Density-matrix conditions for a 12-site piece of the triangular lattice in the Hubbard model

The sites, with one orbital each, lie on a triangular grid:

         1
       2   3   4   5
 6   7       8   9
  10  11      12

The 18 nearest-neighbour bonds are 1–2–3–4–5, 6–7, 8–9, 10–11, 1–3, 2–7, 3–8, 4–8, 4–9, 5–9, 6–10, 7–10, 7–11, 8–12 and 9–12. The Hamiltonian is H = −t Σ hᵢⱼ + U Σ nᵢ↑nᵢ↓, where hᵢⱼ = Σσ (c†ᵢσ cⱼσ + h.c.) hops along a bond. Here t = −1 and U = 3, so energies are in units of |t|.

We bound E₀, the lowest energy of this finite lattice model with 10 electrons and any spin, by minimizing ⟨H⟩ under conditions that every two-electron density matrix obeys. The dual solutions are verified in interval arithmetic.

Bounds are rounded outwards (lower ones down, upper ones up). Gaps, gains and their percentages come from the printed numbers.

The one-electron levels are −2, −1.716, −1.618, −1.386, −1.329, −0.553, 0, 0.068, 0.618, 1.833, 2.727 and 3.356, so 10 free electrons close a shell below a gap of 0.776. The best determinant found, which breaks spin symmetry with |n↑ − n↓| up to 0.60, gives E₀ ≤ −9.886 and a Lanczos vector of spin 0 over 627,264 determinants gives E₀ ≤ −11.203, a correlation energy of 1.317.

Averaged over spin rotations and the four permutations of the sites that preserve H, the one- and two-electron density matrices have 2415 distinct entries, which fix ⟨H⟩ and are tied by ⟨Σnᵢ⟩ = 10 and ⟨c†c(Σnᵢ − 10)⟩ = 0. Condition D asks for ⟨A†A⟩ ≥ 0 for every combination A of products cc, which gives blocks of 78 singlet and 66 triplet pairs. Alone, it lets all 45 electron pairs take the ground state of two electrons with the one-body terms divided by 9. That energy is at least −0.4087 for a singlet and −0.4129 for a triplet, so E₀ ≥ 45×(−0.4129) = −18.5805. This puts 5.00 electrons in one orbital.

Q does the same for c†c†, and G for c†c less a constant, with 144 charge and 144 spin operators. T1 and T2 ask for ⟨A†A + AA†⟩ ≥ 0 with A made of ccc or of c†cc, in which three-electron terms cancel. Here their terms lie on at most two sites or on one of the 27 connected triples. Symmetry splits the blocks further.

conditions | largest block | seconds | E₀ ≥ | gap/correlation energy
DQ | 49 | 5.7 | −13.514 | 175%
DG | 86 | 9.8 | −11.728 | 40%
DQG | 86 | 12 | −11.632 | 33%
DQG + T1 | 108 | 13 | −11.524 | 24%
DQG + T2 terms within a bond | 86 | 12 | −11.623 | 32%
DQG + T2 terms on any two sites | 240 | 14 | −11.547 | 26%
DQG + T1 + T2 | 333 | 33 | −11.368 | 13%

The optima found violate the missing conditions by these lowest eigenvalues, for A with a unit vector of coefficients over distinct products of spin orbitals.

optimum | Q (singlet, triplet) | G (charge, spin) | T1 (spin ½, 3/2) | T2 (spin ½, 3/2)
D | −4.0, −1.5 | −20, −5.0 | −3.8, −1.4 | −14, −3.2
DQ | imposed | −0.39, −0.45 | −0.10, −0.044 | −0.49, −0.43
DG | −0.070, −0.013 | imposed | −0.072, −0.0032 | −0.070, −0.031
DQG | imposed | imposed | −0.043, ≥ 0 | −0.051, −0.029
DQG + T1 | imposed | imposed | imposed | −0.026, −0.017

A most violated T2 operator at the DQG optimum has 0.1%, 72.9% and 27.0% of its weight on one, two and three sites. Of the 0.264 that T1 and T2 gain together, T1 alone brings 41% and T2 within bonds 3%. Taking one block out of DQG lowers its unrounded bound by 0.334 for G's spin block, 0.332 for D's singlets, 0.093 for Q's singlets, 0.046 for D's triplets and 0.045 for G's charge block, and by under 0.001 for Q's triplets. Some of the uncertified optimal moments compare with the symmetry-averaged trial state's as follows.

moment | DQ | DQG | all five | trial state
⟨n₁⟩ | 0.779 | 0.771 | 0.772 | 0.747
⟨n₂⟩ | 0.806 | 0.800 | 0.795 | 0.784
⟨n₃⟩ | 0.917 | 0.920 | 0.926 | 0.945
⟨n₄⟩ | 0.903 | 0.920 | 0.909 | 0.910
⟨n₅⟩ | 0.874 | 0.853 | 0.851 | 0.868
⟨n₁↑n₁↓⟩ | 0.012 | 0.031 | 0.040 | 0.047
⟨n₂↑n₂↓⟩ | 0.019 | 0.058 | 0.068 | 0.069
⟨n₃↑n₃↓⟩ | 0.054 | 0.117 | 0.139 | 0.161
⟨n₄↑n₄↓⟩ | 0.045 | 0.106 | 0.118 | 0.133
⟨n₅↑n₅↓⟩ | 0.029 | 0.063 | 0.078 | 0.093
⟨h₁₂⟩ | −0.664 | −0.682 | −0.644 | −0.595
⟨h₁₃⟩ | −1.065 | −0.927 | −0.972 | −1.061
⟨h₂₃⟩ | −0.516 | −0.609 | −0.620 | −0.591
⟨h₂₇⟩ | −1.317 | −1.169 | −1.221 | −1.241
⟨h₃₄⟩ | −0.842 | −0.849 | −0.864 | −0.867
⟨S₁·S₂⟩ | −0.116 | −0.047 | −0.024 | 0.005
⟨S₁·S₃⟩ | −0.410 | −0.146 | −0.167 | −0.187
⟨S₂·S₃⟩ | −0.072 | −0.050 | −0.050 | −0.045
⟨S₂·S₇⟩ | −0.651 | −0.272 | −0.291 | −0.299
natural occupation 4 | 1.869 | 1.761 | 1.797 | 1.854
natural occupation 5 | 1.843 | 1.710 | 1.746 | 1.774
natural occupation 6 | 0.131 | 0.333 | 0.329 | 0.224
natural occupation 7 | 0.105 | 0.168 | 0.146 | 0.134

As the electron number N varies, the first three rungs give these lower bounds.

N | best determinant | trial spin | E₀ ≤ | DQ | DG | DQG | last gap/correlation energy
6 | −8.971 | 2 | −9.249 | −9.789 | −9.364 | −9.312 | 23%
7 | −9.602 | 1/2 | −10.098 | −11.013 | −10.359 | −10.278 | 36%
8 | −9.911 | 0 | −10.639 | −12.072 | −11.103 | −10.985 | 48%
9 | −10.039 | 1/2 | −11.110 | −12.958 | −11.595 | −11.480 | 35%
10 | −9.886 | 0 | −11.203 | −13.514 | −11.728 | −11.632 | 33%
11 | −9.308 | 1/2 | −10.598 | −13.348 | −11.349 | −11.225 | 49%
12 | −8.522 | 0 | −9.713 | −12.558 | −10.483 | −10.312 | 50%